A quantum dot of 23 unit cubes in two layers

Layer 1:
· · · · · ·
· · · · · ·
· A B C D E
F G H I J ·

Layer 2:
· · K L M ·
· · N O P ·
· Q R S T ·
· · U V W ·

Layers are stacked along z, with x to the right and y up the page. Bound the lowest eigenvalue λ of the continuum −∇² in the union of A to W, with ψ = 0 on its surface. How much does λ rise when one cube is removed?

Bounds, including those on each rise, are rounded outwards (lower ones down, upper ones up). Gaps and rises come from the printed bounds.

Enlarging the dot lowers λ, so the enclosing 6×4×2 box gives λ ≥ π²(1/36 + 1/16 + 1/4) ≥ 3.358. The ball of the same volume 23, with a radius just under 1.7642, lies lower too (Faber–Krahn), so λ ≥ π²/1.7642² ≥ 3.171. Along a wall-to-wall chord of length ℓ, the kinetic energy is at least π²/ℓ² per unit probability. Summed over the axis-parallel chords through a point, 1/ℓ² is 1/16 + 1/16 + 1/4 = 3/8 in R, S and T; 1/16 + 1/9 + 1/4 = 61/144 in U, V and W; 1/25 + 1/4 + 1/4 = 27/50 in A, B, C, D, H, I and J; 1/16 + 1/9 + 1 = 169/144 in K, L, M, N, O and P; 1/25 + 1/4 + 1 = 129/100 in G; 1/16 + 1/4 + 1 = 21/16 in Q; and no less in E and F. So λ ≥ 3π²/8 ≥ 3.701.

A plane section, which costs at least its own lowest level (certified separately), can replace two of the chords. Each cube then pays for its section and for the chord normal to it.

normal | sections and their lower bounds | a cheapest cube | λ ≥
x | BHKNRU, CILOSV, DJMPTW 4.69; AGQ 9.58; E, F 19.73 | B: 4.69 + π²/25 | 5.08
y | ABCDEQRST 3.05; FGHIJUVW 3.49; KLM, NOP 10.96 | R: 3.05 + π²/16 | 3.66
z | KLMNOPQRSTUVW 1.65; ABCDEFGHIJ 3.02 | Q: 1.65 + π²/4 | 4.11

The inscribed 3×2×2 box BCDHIJRSTUVW gives λ ≤ 11π²/18 ≤ 6.032. A better trial state mixes the normalized ground states of four boxes, each extended by zero: u₁ on BCDHIJRSTUVW (3×2×2, level 6.032), u₂ on KLMNOPRSTUVW (3×4×1, level 11.59), u₃ on ABCDGHIJ (4×2×1, level 12.96) and u₄ on ABCDQRST (4×1×2, level 12.96). Where they overlap, (∫uᵢuⱼ, ∫∇uᵢ·∇uⱼ) is (0.360, 1.51) for u₁u₂; (0.534, 2.97) for u₁u₃ and u₁u₄; (0.309, 1.15) for u₂u₄; (0.360, 2.00) for u₃u₄. These are rounded to the safe side, and ψ = 20u₁ + 2u₂ + u₃ + u₄ has ∫ψ² ≥ 479.476 and ∫|∇ψ|² ≤ 2852.08, so λ ≤ 5.949.

Hersch's method gives each shared face its own number p, and adds p∫ψ² over that face to the energy on one side and −p∫ψ² on the other, which changes nothing in total. Each cube then separates into intervals with these Robin coefficients at their ends (∞ at walls), and λ is at least the lowest cube's level. The table gives each interval's two coefficients and its ground state, with rounded constants and coordinates measured within the cube, and adds up the exact levels, each rounded down.

cube | x ends: ground state | y | z | level ≥
A | (∞, −1.59): sinh(1.41x) | (0.88, ∞): sin(1.99(1−y)) | (∞, 0.59): sin(1.88z) | −2.00 + 3.95 + 3.51 = 5.46
B | (1.59, −0.34): sin(0.704x + 0.42) | (0.29, ∞): sin(1.74(1−y)) | (∞, −0.25): sin(1.39z) | 0.49 + 3.01 + 1.94 = 5.44
C | (0.34, 0.65): cos(0.947x − 0.34) | (0.19, ∞): sin(1.68(1−y)) | (∞, −0.35): sin(1.31z) | 0.89 + 2.83 + 1.71 = 5.43
D | (−0.65, 3.78): sin(0.571(1−x) + 0.15) | (0.33, ∞): sin(1.76(1−y)) | (∞, −0.2): sin(1.43z) | 0.32 + 3.08 + 2.05 = 5.45
E | (−3.78, ∞): sinh(3.78(1−x)) | (∞, ∞): sin(πy) | (∞, ∞): sin(πz) | −14.26 + 9.86 + 9.86 = 5.46
F | (∞, −3.78): sinh(3.78x) | (∞, ∞): sin(πy) | (∞, ∞): sin(πz) | −14.26 + 9.86 + 9.86 = 5.46
G | (3.78, −2.2): sinh(2.19x + 0.66) | (∞, −0.88): sin(0.593y) | (∞, ∞): sin(πz) | −4.78 + 0.35 + 9.86 = 5.43
H | (2.2, −0.35): sin(0.810x + 0.35) | (∞, −0.29): sin(1.36y) | (∞, 0.25): sin(1.72z) | 0.65 + 1.85 + 2.94 = 5.44
I | (0.35, 0.6): cos(0.932x − 0.36) | (∞, −0.19): sin(1.44y) | (∞, 0.02): sin(1.58z) | 0.86 + 2.07 + 2.50 = 5.43
J | (−0.6, ∞): sin(1.05(1−x)) | (∞, −0.33): sin(1.33y) | (∞, 0.06): sin(1.61z) | 1.10 + 1.76 + 2.58 = 5.44
K | (∞, −0.57): sin(1.09x) | (−2.41, ∞): sinh(2.37(1−y)) | (∞, ∞): sin(πz) | 1.18 − 5.61 + 9.86 = 5.43
L | (0.57, 0.73): cos(1.08x − 0.49) | (−2.4, ∞): sinh(2.36(1−y)) | (∞, ∞): sin(πz) | 1.16 − 5.56 + 9.86 = 5.46
M | (−0.73, ∞): sin(0.876(1−x)) | (−2.32, ∞): sinh(2.27(1−y)) | (∞, ∞): sin(πz) | 0.76 − 5.16 + 9.86 = 5.46
N | (∞, −0.23): sin(1.41x) | (−2.53, 2.41): cosh(2.53(1−y) + 1.9) | (∞, ∞): sin(πz) | 1.98 − 6.41 + 9.86 = 5.43
O | (0.23, 0.61): cos(0.870x − 0.26) | (−2.27, 2.4): sinh(2.27(1−y) + 1.8) | (∞, ∞): sin(πz) | 0.75 − 5.15 + 9.86 = 5.46
P | (−0.61, ∞): sin(1.04(1−x)) | (−2.34, 2.32): cosh(2.34(1−y) + 2.7) | (∞, ∞): sin(πz) | 1.08 − 5.48 + 9.86 = 5.46
Q | (∞, −2.4): sinh(2.36x) | (∞, ∞): sin(πy) | (−0.59, ∞): sin(1.06(1−z)) | −5.56 + 9.86 + 1.13 = 5.43
R | (2.4, −0.36): sin(0.828x + 0.33) | (0.37, 2.53): sin(1.35(1−y) + 0.49) | (0.25, ∞): sin(1.72(1−z)) | 0.68 + 1.81 + 2.94 = 5.43
S | (0.36, 0.61): cos(0.941x − 0.37) | (0.14, 2.27): sin(1.20(1−y) + 0.49) | (0.35, ∞): sin(1.77(1−z)) | 0.88 + 1.44 + 3.12 = 5.44
T | (−0.61, ∞): sin(1.04(1−x)) | (0.18, 2.34): sin(1.23(1−y) + 0.48) | (0.2, ∞): sin(1.69(1−z)) | 1.08 + 1.51 + 2.85 = 5.44
U | (∞, −0.29): sin(1.36x) | (∞, −0.37): sin(1.29y) | (−0.25, ∞): sin(1.39(1−z)) | 1.85 + 1.66 + 1.94 = 5.45
V | (0.29, 0.64): cos(0.916x − 0.31) | (∞, −0.14): sin(1.48y) | (−0.02, ∞): sin(1.56(1−z)) | 0.83 + 2.17 + 2.42 = 5.42
W | (−0.64, ∞): sin(1.00(1−x)) | (∞, −0.18): sin(1.45y) | (−0.06, ∞): sin(1.53(1−z)) | 1.00 + 2.09 + 2.34 = 5.43

Hence λ ≥ 5.42, set by V, which beats the planes' 5.08. Subdividing tightens this. Each row below uses the optimal p on its grid for the lower bound, and Rayleigh–Ritz with piecewise triquadratic functions for the upper one. Graded parts grow as 1:3:5 from both ends.

parts per side | numbers p | functions | lower | upper | gap/upper | time
1 | 37 | 79 | 5.44 | 5.74 | 5.2% | 10 ms
2 equal | 424 | 1007 | 5.52 | 5.67 | 2.6% | 80 ms
4 equal | 3904 | 9823 | 5.583 | 5.654 | 1.3% | 1.4 s
4 graded | 3904 | 9823 | 5.601 | 5.649 | 0.85% | 1.3 s
6 graded | 13752 | 35279 | 5.621 | 5.646 | 0.44% | 14 s

Removing a cube can only raise λ. The same method encloses the new level, here for seven of the cubes, favouring the well-occupied ones, beside the (uncertified) probability that each held before. Rises are measured from [5.621, 5.646].

removed | probability | lower | upper | rise
B | 6.9% | 6.574 | 6.657 | 16% to 19%
C | 14% | 8.46 | 8.76 | 49% to 56%
D, which cuts off E | 4.4% | 6.279 | 6.377 | 11% to 14%
I | 12% | 7.88 | 8.15 | 39% to 45%
S | 17% | 8.55 | 8.83 | 51% to 58%
T | 5.1% | 6.323 | 6.417 | 11% to 15%
V | 13% | 7.98 | 8.28 | 41% to 48%